A lower bound from overlapping impurity models for a 12-site piece of the triangular lattice in the Hubbard model

The sites, with one orbital each, lie on a triangular grid:

       1
 2   3   4       5   6
   7       8   9      10
                11  12

The 14 nearest-neighbour bonds are 2–3–4, 5–6, 8–9, 11–12, 1–3, 1–4, 2–7, 3–7, 4–8, 5–9, 6–10, 9–11 and 10–12. The Hamiltonian is H = −Σ tᵢⱼhᵢⱼ + U Σ nᵢ↑nᵢ↓, where hᵢⱼ = Σσ (c†ᵢσ cⱼσ + h.c.) hops along a bond. The hopping tᵢⱼ is 0.5 on 5–9 and 9–11, and 1 on the other bonds, with U = 2.

We bound E₀, the lowest energy of this finite lattice model with six electrons, by writing H as small impurity models plus free electrons.

Bounds are rounded outwards (lower ones down, upper ones up). Gaps and their percentages come from the printed numbers.

The one-electron levels are −2.643, −1.819, −1.414, −1, −0.828, −0.052, 0.756, 1 (twice), 1.414, 1.706 and 1.880, so six free electrons close a shell below a gap of 0.414. The best determinant found, which breaks spin symmetry with |n↑ − n↓| up to 0.20, gives −10.119 and a Lanczos vector of spin 0 over 48,400 determinants gives E₀ ≤ −10.499. The difference, 0.380, serves as the correlation energy.

Let P be the spin-summed density matrix of free electrons at a temperature τ. For τ = 0.3, the best of seven tried for single sites, the chemical potential is −1.26 and the occupations, each rounded from its full value, are 1.98, 1.73, 1.26, 0.60, 0.39, 0.04 and under 0.01 (×6). In P, site i is tied to just one other orbital, its bath fᵢ ∝ Σ Pᵢⱼcⱼ over j ≠ i. Since 2n↑n↓ = (n − 1)² + (n − 1), we take from H, for each site, the two-orbital piece (nᵢ − 1)² − vΣσ(c†ᵢσfᵢσ + h.c.) + a(nᵢ − 1) + b(Σσ f†ᵢσfᵢσ − 1), with fᵢ normalized. What remains has no interaction, and the lowest energies of all the parts add up to a lower bound, although the fᵢ overlap. A piece's lowest energy is taken over all electron numbers. Below, fᵢ is row i of 100P, rounded and without its smallest entries, for the first of the equivalent sites; v, a and b are tuned; and the slack is the piece's mean in the symmetry-averaged trial state less its bound.

sites | fᵢ ∝ | v | a | b | energy ≥ | slack
1 | 47c₄ + 44c₃ + 20c₈ + 15c₂ + 15c₇ + 5c₉ − 2c₆ − 2c₁₂ | 0.25 | 1.26 | 0.12 | −0.4507 | 0.028
2, 7 | 49c₃ + 48c₇ + 15c₁ + 10c₄ − 9c₈ − 9c₉ − 2c₅ + 2c₁₀ − 2c₁₁ | 0.29 | 1.21 | 0.15 | −0.4734 | 0.055
3 | 49c₂ + 49c₇ + 45c₄ + 44c₁ + 10c₈ − 2c₅ − 2c₉ − 2c₁₁ | 0.95 | 1.44 | 0.44 | −1.6161 | 0.030
4 | 47c₁ + 45c₃ + 41c₈ + 21c₉ + 10c₂ + 10c₇ + 3c₅ − 3c₁₀ + 3c₁₁ − 2c₆ − 2c₁₂ | 0.39 | 1.12 | 0.23 | −0.5706 | 0.067
5, 11 | 40c₆ + 25c₁₀ + 20c₉ + 12c₈ + 10c₁₂ + 5c₁₁ + 3c₄ − 2c₂ − 2c₃ − 2c₇ | 0.14 | 1.21 | 0.06 | −0.2939 | 0.007
6, 12 | 46c₁₀ + 40c₅ + 25c₁₂ + 11c₉ + 10c₁₁ − 2c₁ − 2c₄ + 2c₈ | 0.3 | 1.22 | 0.16 | −0.4915 | 0.021
8 | 41c₄ + 41c₉ + 20c₁ + 12c₅ + 12c₁₁ + 10c₃ − 9c₂ − 9c₇ − 3c₁₀ + 2c₆ + 2c₁₂ | 0.37 | 1.25 | 0.2 | −0.6006 | 0.059
9 | 41c₈ + 21c₄ + 20c₅ + 20c₁₁ + 11c₆ + 11c₁₂ − 9c₂ − 9c₇ + 7c₁₀ + 5c₁ − 2c₃ | 0.22 | 1.21 | 0.11 | −0.3857 | 0.035
10 | 46c₆ + 46c₁₂ + 25c₅ + 25c₁₁ + 7c₉ − 3c₄ − 3c₈ + 2c₂ + 2c₇ | 0.45 | 1.37 | 0.25 | −0.7667 | 0.036

The 12 pieces add up to at least −6.908. H's one-body matrix less theirs has eigenvalues e = −2.944, −2.509, −2.144, −2.142, −2.138, −1.778, −1.094, −0.845, −0.662, −0.608, −0.243 and 0.088, and the remainder is Σ e(n − 1) over those orbitals, plus (U/2)(6 − 12) = −6. With 6 electrons Σ e(n − 1) is at least 1.824, so E₀ ≥ −6 + 1.824 − 6.908 = −11.084. The 12 pieces' slacks add up to 0.421, which is 72% of the 0.585 between this and the upper bound. The pieces take so much hopping that the gap at the Fermi level shrinks from 0.414 to almost nothing in the remainder.

With P unrounded, τ sets how far the baths reach. A piece can also be a bond with its baths (orthogonalized to it and each other), any one-body terms and tuned shares of U. Each bound is found and verified in about 0.2 s for sites and 1.1 s for bonds, and gaps are shares of the correlation energy.

τ | neighbours' share of Σ Pᵢⱼ², i ≠ j | E₀ ≥ from 12 sites | gap | E₀ ≥ from 14 bonds | gap
0.1 | 71% | −11.071 | 151% | −10.746 | 65%
0.2 | 78% | −11.064 | 149% | −10.807 | 81%
0.3 | 84% | −11.060 | 148% | −10.814 | 83%
0.5 | 91% | −11.063 | 148% | −10.778 | 73%
0.7 | 94% | −11.076 | 152% | −10.780 | 74%
1 | 97% | −11.093 | 156% | −10.793 | 77%
2 | 99% | −11.106 | 160% | −10.817 | 84%

At τ = 0.1, the 17 connected triples with their baths (up to six orbitals, 47 s) give E₀ ≥ −10.563, a gap of 17%. Without baths, the bounds and gaps are −11.753 (330%) for sites, −11.582 (285%) for bonds, −11.052 (146%) for triples and −10.854 (93%) for connected sets of four. At best, −10.563 ≤ E₀ ≤ −10.499. At other U, the best of those temperatures give:

U | best determinant | E₀ ≤ | τ | E₀ ≥ from sites | gap | τ | E₀ ≥ from bonds | gap
0.5 | −11.3375 | −11.3652 | 0.1 | −11.4421 | 278% | 0.1 | −11.3985 | 120%
1 | −10.927 | −11.032 | 0.1 | −11.258 | 215% | 0.1 | −11.125 | 89%
4 | −8.940 | −9.790 | 1 | −10.662 | 103% | 1 | −10.342 | 65%
8 | −7.971 | −9.071 | 2 | −10.265 | 109% | 2 | −9.926 | 78%